Exactly solvable pieces for the spin-1/2 Heisenberg model on the square-kagome lattice with the diameters of its octagons, J = (1, 1, 1, 1)

Spins 1/2 sit on the infinite square-kagome lattice with the diameters of its octagons. Its 2D cell has six sites (A1, A2, B1 to B4), and B3(0,1) is B3 shifted by (0,1) cells. Each cell's 16 bonds form four symmetry classes:
class 1, J₁ = 1: A1–B1, A1–B2, A1–B3(0,1), A1–B4(0,1), A2–B1, A2–B2(−1,0), A2–B3, A2–B4(−1,0) (making a connected net)
class 2, J₂ = 1: B1–B2, B1–B3, B2–B4, B3–B4 (making squares)
class 3, J₃ = 1: A1–A1(1,0), A2–A2(0,1) (diameters, making chains)
class 4, J₄ = 1: B1–B4(−1,1), B2–B3(1,1) (diameters, making dimers)
H = Σ J Sᵢ·Sⱼ counts each bond once, with ħ = 1. Bound the ground-state energy per site, e.

Decimal bounds are rounded outwards (lower ones down, upper ones up). Gaps and percentages come from the printed numbers.

Let cₖ be the mean of ⟨S·S⟩ over class k. The classes have 4/3, 2/3, 1/3 and 1/3 bonds per site, so e = (4/3)c₁ + (2/3)c₂ + (1/3)c₃ + (1/3)c₄. An operator inequality on a small piece, averaged over its symmetry copies, constrains c₁, c₂, c₃ and c₄ in any state. Minimizing e under such constraints gives a lower bound. A piece's sites are numbered as listed, and a sum of spins shares its letter with its quantum number.

Single bonds allow −3/4 ≤ c₁, c₂, c₃, c₄ ≤ 1/4, so e ≥ −2, with the optimum c = (−3/4, −3/4, −3/4, −3/4).

Stars.
(a) On the five-arm star {B1, A1, A2, B2, B3, B4(−1,1)}, K = S₂+…+S₆ and T = S₁+K give S₁·K = (1/2)T(T+1) − (1/2)K(K+1) − 3/8, with minimum −7/4 at (K, T) = (5/2, 2) (next −5/4 at (3/2, 1), then −3/4 at (1/2, 0)). Its bonds 1–2, 1–3 (class 1), 1–4, 1–5 (class 2) and 1–6 (class 4) give 2c₁ + 2c₂ + c₄ ≥ −7/4, which the last optimum's −15/4 violates.
(b) On the six-arm star {A1, B1, B2, A1(1,0), A1(−1,0), B3(0,1), B4(0,1)}, K = S₂+…+S₇ and T = S₁+K give S₁·K = (1/2)T(T+1) − (1/2)K(K+1) − 3/8, with minimum −2 at (K, T) = (3, 5/2) (next −3/2 at (2, 3/2), then −1 at (1, 1/2)). Its bonds 1–2, 1–3, 1–6, 1–7 (class 1) and 1–4, 1–5 (class 3) give 4c₁ + 2c₃ ≥ −2, which the last optimum's −9/2 violates.
By (a) and (b), e = (1/3)(2c₁ + 2c₂ + c₄) + (1/6)(4c₁ + 2c₃) ≥ −7/12 − 1/3 = −11/12, now at c = (−1/4, −1/4, −1/2, −3/4).

Simplices gain nothing, as c = (−1/4, −1/4, −1/2, −3/4) still satisfies the one inequality kept for these pieces: 2c₁ + c₂ ≥ −3/4, from equal weights on the triangle {A1, B1, B2}.

Complete multipartite pieces gain nothing, as c = (−1/4, −1/4, −1/2, −3/4) still satisfies both inequalities kept for these pieces: 2c₁ + c₃ + c₄ ≥ −2, from equal weights on the square {A1, B1(1,0), A1(1,0), B4(0,1)} (opposite corners first); and 4c₂ ≥ −2, from equal weights on the square {B1, B4, B2, B3} (opposite corners first).

Pieces with weighted inner bonds.
(c) On the 5-site piece {A1, A1(1,0), A1(−1,0), B1, B2}, K = S₄+S₅, L = S₂+S₃+K and T = S₁+L give 2S₁·L + S₄·S₅ = T(T+1) − L(L+1) + (1/2)K(K+1) − 3/2, with minimum −11/4 at (K, L, T) = (0, 1, 1/2) and (1, 2, 3/2) (next −7/4 at (1, 1, 1/2)). Its bonds 1–4, 1–5 (class 1), 4–5 (class 2) and 1–2, 1–3 (class 3), counted with their weights, give 4c₁ + c₂ + 4c₃ ≥ −11/4, which the last optimum's −13/4 violates.
(d) On the 6-site piece {B1, B4(−1,1), A1, B2, A2, B3}, K = S₃+S₄, L = S₅+S₆, M = S₂+K+L and T = S₁+M give 2S₁·M + S₅·S₆ + S₃·S₄ = T(T+1) − M(M+1) + (1/2)L(L+1) + (1/2)K(K+1) − 9/4, with minimum −3 at (K, L, M, T) = (0, 0, 1/2, 0), (0, 1, 3/2, 1) and (1, 1, 5/2, 2) (next −2 at (0, 1, 1/2, 0) and (1, 1, 3/2, 1)), up to swapping like groups of sites. Its bonds 1–3, 1–5, 3–4, 5–6 (class 1), 1–4, 1–6 (class 2) and 1–2 (class 4), counted with their weights, give 6c₁ + 4c₂ + 2c₄ ≥ −3, which the last optimum's −4 violates.
(e) On the 7-site piece {A1, A1(1,0), A1(−1,0), B1, B2, B3(0,1), B4(0,1)}, K = S₄+S₅, L = S₆+S₇, M = S₂+S₃+K+L and T = S₁+M give 2S₁·M + S₆·S₇ + S₄·S₅ = T(T+1) − M(M+1) + (1/2)L(L+1) + (1/2)K(K+1) − 9/4, with minimum −7/2 at (K, L, M, T) = (0, 0, 1, 1/2), (0, 1, 2, 3/2) and (1, 1, 3, 5/2) (next −5/2 at (0, 1, 1, 1/2) and (1, 1, 2, 3/2)), up to swapping like groups of sites. Its bonds 1–4, 1–5, 1–6, 1–7 (class 1), 4–5, 6–7 (class 2) and 1–2, 1–3 (class 3), counted with their weights, give 8c₁ + 2c₂ + 4c₃ ≥ −7/2, which the last optimum's −9/2 violates.
By c₄ ≥ −3/4, (c), (d) and (e), e = (1/15)c₄ + (1/30)(4c₁ + c₂ + 4c₃) + (2/15)(6c₁ + 4c₂ + 2c₄) + (1/20)(8c₁ + 2c₂ + 4c₃) ≥ −1/20 − 11/120 − 2/5 − 7/40 = −43/60, now at c = (−3/20, −3/20, −1/2, −3/4).

Trial states give upper bounds.
Point the spins in a plane, with A1 at 0°, A2 at 90°, B1 at 225°, B2 at 135°, B3 at 315°, B4 at 45°, and turn them by 180° and 180° per cell along the two axes. Then c₁ = (1/4)cos 135°, c₂ = (1/4)cos 90°, c₃ = (1/4)cos 180° and c₄ = (1/4)cos 180°, so e ≤ −0.4023.
Put B1 and B3 down and A1, A2, B2 and B4 up, reversing with each step along the first or second axis. Then 6 of 8, 2 of 4, 2 of 2 and 2 of 2 bonds are antiparallel, so c = (−1/8, 0, −1/4, −1/4) and e ≤ −1/3 < −0.3333.
On each antiparallel bond, with i up and j down, now apply exp(−2iθ SˣᵢSʸⱼ), and write s = sin θ, u = cos θ. These gates commute, and a partner of spin S shortens a site's mean spin by u^(2S). Summing 2S over a site's partners gives m = 4 (A1, B1, B4), 6 (A2) and 3 (B2, B3). With g = uᵐ⁻¹, a gated bond's ⟨S·S⟩ is multiplied by gᵢgⱼ + s(gᵢ + gⱼ), and any other's by u^(2S) for each partner that its ends don't share:
  c₁ = (1/16)u⁵ − (1/16)u⁶ − (1/16)u⁷ − (1/16)u⁸ − (1/16)su² − (3/16)su³ − (1/8)su⁵
  c₂ = −(1/8)su² − (1/8)su³
  c₃ = −(1/8)u⁶ − (1/8)u¹⁰ − (1/4)su³ − (1/4)su⁵
  c₄ = −(1/8)u⁴ − (1/8)u⁶ − (1/4)su² − (1/4)su³
At s = 0.31, c ≈ (−0.1808, −0.0683, −0.2945, −0.3311) and e ≤ −0.4951.
Or isolate the bonds {A1, B1}, {A2, B3} and {B2, B4}, repeated in every cell. Rotation-averaged ground states make all other bonds vanish. So e ≤ (−3 × 3/4)/6 = −3/8 = −0.375.

Each row keeps the pieces above it, except in the last column. Gaps run from the exact fractions above to the −0.4951 of the gated state, relative to its magnitude.
pieces added | inequalities kept for these pieces (the strongest for each left side) | e ≥ | gap | e ≥ from these and single bonds
single bonds | 8 | −2.0000 | 304% | −2.0000
stars | 18 | −0.9167 | 85% | −0.9167
simplices | 1 | −0.9167 | 85% | −1.0000
complete multipartite pieces | 2 | −0.9167 | 85% | −1.5000
pieces with weighted inner bonds | 25 | −0.7167 | 45% | −0.7167
The last column also rests on:
  for simplices, e = (1/3)c₃ + (1/3)c₄ + (2/3)(2c₁ + c₂) ≥ −1/4 − 1/4 − 1/2 = −1
  for complete multipartite pieces, e = (2/3)c₁ + (1/3)(2c₁ + c₃ + c₄) + (1/6)(4c₂) ≥ −1/2 − 2/3 − 1/3 = −3/2
Of the inequalities kept in all rows together, 38 aren't printed above, as no bound in the table needs them.

So −0.7167 ≤ e ≤ −0.4951. The gated state leaves slack 0.4189 in c₄ ≥ −3/4, 0.7805 in (c), 0.9798 in (d) and 0.7390 in (e). Multiplied by 1/15, 1/30, 2/15 and 1/20, that is 12.6%, 11.7%, 59.0% and 16.7% of the gap of 0.2216. With e ≤ −0.4951, single bonds and the lettered inequalities force c₁ ≥ −0.625.

Varying J₂ alone also uses:
  2c₂ ≥ −1, from equal weights on the two-arm star {B1, B2, B3}
  2c₁ + c₄ ≥ −5/4, from equal weights on the three-arm star {B1, A1, A2, B4(−1,1)}
  3c₁ + 4c₂ + 2c₄ ≥ −11/4, from weights 2 (1–2, 1–3, 1–4, 1–5) and 1 (4–5) on the 5-site piece {B1, B3, B4(−1,1), A1, B2}
The bound is then a broken line:
J₂ | optimal c | e ≥
0 to 1/4 | (−3/8, 1/4, −1/4, −1/2) | −3/4 + (1/6)J₂
1/4 to 11/12 | (−1/4, 0, −3/8, −3/4) | −17/24
11/12 to 9/8 | (−3/20, −3/20, −1/2, −3/4) | −37/60 − (1/10)J₂
9/8 to 5/4 | (−1/12, −5/12, −1/2, −5/12) | −5/12 − (5/18)J₂
5/4 to 2 | (−1/12, −1/2, −11/24, −1/4) | −25/72 − (1/3)J₂